A particle in a wavy disc with the harmonics 5 and 6

A hard wall follows (1.5ρ cos t, ρ sin t), with ρ = 1 + 0.1 cos 5t + 0.02 cos 6t. Bound the lowest eigenvalue λ of the continuum −∇² inside.

Bounds, including those on the sums u and v, are rounded outwards (lower ones down, upper ones up). Percentages come from the printed bounds.

The area is 1.5078π, so Faber–Krahn gives λ ≥ 3.835. In polar coordinates, these two sums solve −∇²ψ = k²ψ exactly, for k = 2.03 and 2.14:

u = J₀(2.03r) + 0.05 J₁(2.03r) cos θ + 0.58 J₂(2.03r) cos 2θ − 0.52 J₃(2.03r) cos 3θ − 0.34 J₄(2.03r) cos 4θ + 5.6 J₅(2.03r) cos 5θ + 5.7 J₆(2.03r) cos 6θ
v = J₀(2.14r) + 0.01 J₁(2.14r) cos θ + 0.52 J₂(2.14r) cos 2θ − 0.52 J₃(2.14r) cos 3θ − 0.35 J₄(2.14r) cos 4θ + 3.9 J₅(2.14r) cos 5θ + 3 J₆(2.14r) cos 6θ

Along the part of the wall that symmetry doesn't repeat, with each term rounded to three decimals and left out if that gives zero:

t | r, θ | u on the wall | v on the wall
0° | 1.680, 0.0° | −0.366 + 0.009 + 0.272 − 0.195 − 0.065 + 0.407 + 0.127 = 0.189 | −0.391 + 0.001 + 0.232 − 0.207 − 0.077 + 0.348 + 0.087 = −0.007
15° | 1.510, 10.1° | −0.281 + 0.015 + 0.265 − 0.144 − 0.036 + 0.167 + 0.036 = 0.022 | −0.328 + 0.002 + 0.235 − 0.156 − 0.044 + 0.145 + 0.025 = −0.121
30° | 1.244, 21.1° | −0.060 + 0.023 + 0.193 − 0.052 − 0.003 − 0.030 − 0.015 = 0.056 | −0.125 + 0.004 + 0.180 − 0.058 − 0.003 − 0.026 − 0.011 = −0.039
45° | 1.185, 33.7° | 0.022 + 0.096 + 0.020 + 0.015 − 0.090 − 0.018 = 0.045 | −0.066 + 0.004 + 0.090 + 0.022 + 0.019 − 0.079 − 0.013 = −0.023
60° | 1.226, 49.1° | −0.043 + 0.016 − 0.037 + 0.094 + 0.024 − 0.044 + 0.010 = 0.020 | −0.108 + 0.003 − 0.034 + 0.105 + 0.029 − 0.039 + 0.007 = −0.037
75° | 1.142, 68.1° | 0.046 + 0.010 − 0.175 + 0.087 − 0.001 + 0.073 + 0.010 = 0.050 | −0.020 + 0.002 − 0.164 + 0.098 − 0.001 + 0.065 + 0.007 = −0.013
90° | 0.980, 90.0° | 0.230 − 0.203 − 0.011 − 0.007 = 0.009 | 0.168 − 0.194 − 0.014 − 0.005 = −0.045
105° | 0.940, 111.9° | 0.276 − 0.011 − 0.139 − 0.054 − 0.030 + 0.003 = 0.045 | 0.217 − 0.002 − 0.133 − 0.062 − 0.001 − 0.027 + 0.002 = −0.006
120° | 1.111, 130.9° | 0.080 − 0.018 − 0.034 − 0.075 + 0.017 + 0.028 + 0.006 = 0.004 | 0.014 − 0.003 − 0.032 − 0.085 + 0.021 + 0.025 + 0.004 = −0.056
135° | 1.365, 146.3° | −0.173 − 0.017 + 0.106 − 0.027 + 0.025 + 0.168 − 0.039 = 0.043 | −0.232 − 0.003 + 0.097 − 0.029 + 0.030 + 0.147 − 0.027 = −0.017
150° | 1.485, 158.9° | −0.265 − 0.016 + 0.209 + 0.073 − 0.005 + 0.065 − 0.039 = 0.022 | −0.314 − 0.003 + 0.187 + 0.080 − 0.006 + 0.056 − 0.027 = −0.027
165° | 1.434, 169.9° | −0.228 − 0.018 + 0.263 + 0.131 − 0.031 − 0.134 + 0.027 = 0.010 | −0.282 − 0.003 + 0.237 + 0.144 − 0.038 − 0.117 + 0.019 = −0.040
180° | 1.380, 180.0° | −0.186 − 0.020 + 0.277 + 0.142 − 0.036 − 0.180 + 0.045 = 0.042 | −0.244 − 0.004 + 0.252 + 0.156 − 0.044 − 0.157 + 0.031 = −0.010

A fine grid with a bound on the second derivative proves u ≥ 0.0018 and v ≤ −0.0023 on the whole wall. As v(0) = 1, a nodal domain of v lies inside, so λ ≤ 2.14² = 4.5796. If u were negative somewhere inside, that nodal domain would have the level 2.03², and so by Faber–Krahn an area of at least 1.403π. For r ≤ 0.35, |Jₘ(x)| ≤ (x/2)ᵐ/m! gives u ≥ J₀(0.7105) − 0.059 > 0. The remaining area 1.3853π is too small. So u is positive, and by Barta λ ≥ 2.03² = 4.1209. Linear programs for the coefficients, which must leave a margin for the gaps in the grid, give:

highest order | lower | upper | gap/upper | time
0 | 2.04 | 6.69 | 70% | 0.2 s
1 | 2.30 | 6.05 | 62% | 0.3 s
2 | 3.43 | 5.16 | 34% | 0.4 s
4 | 3.50 | 4.99 | 30% | 0.7 s
7 | 4.14 | 4.54 | 8.8% | 1.0 s
11 | 4.26 | 4.42 | 3.6% | 1.3 s
17 | 4.294 | 4.385 | 2.1% | 2.0 s

The best lower bound, 4.294, beats Faber–Krahn by 12%.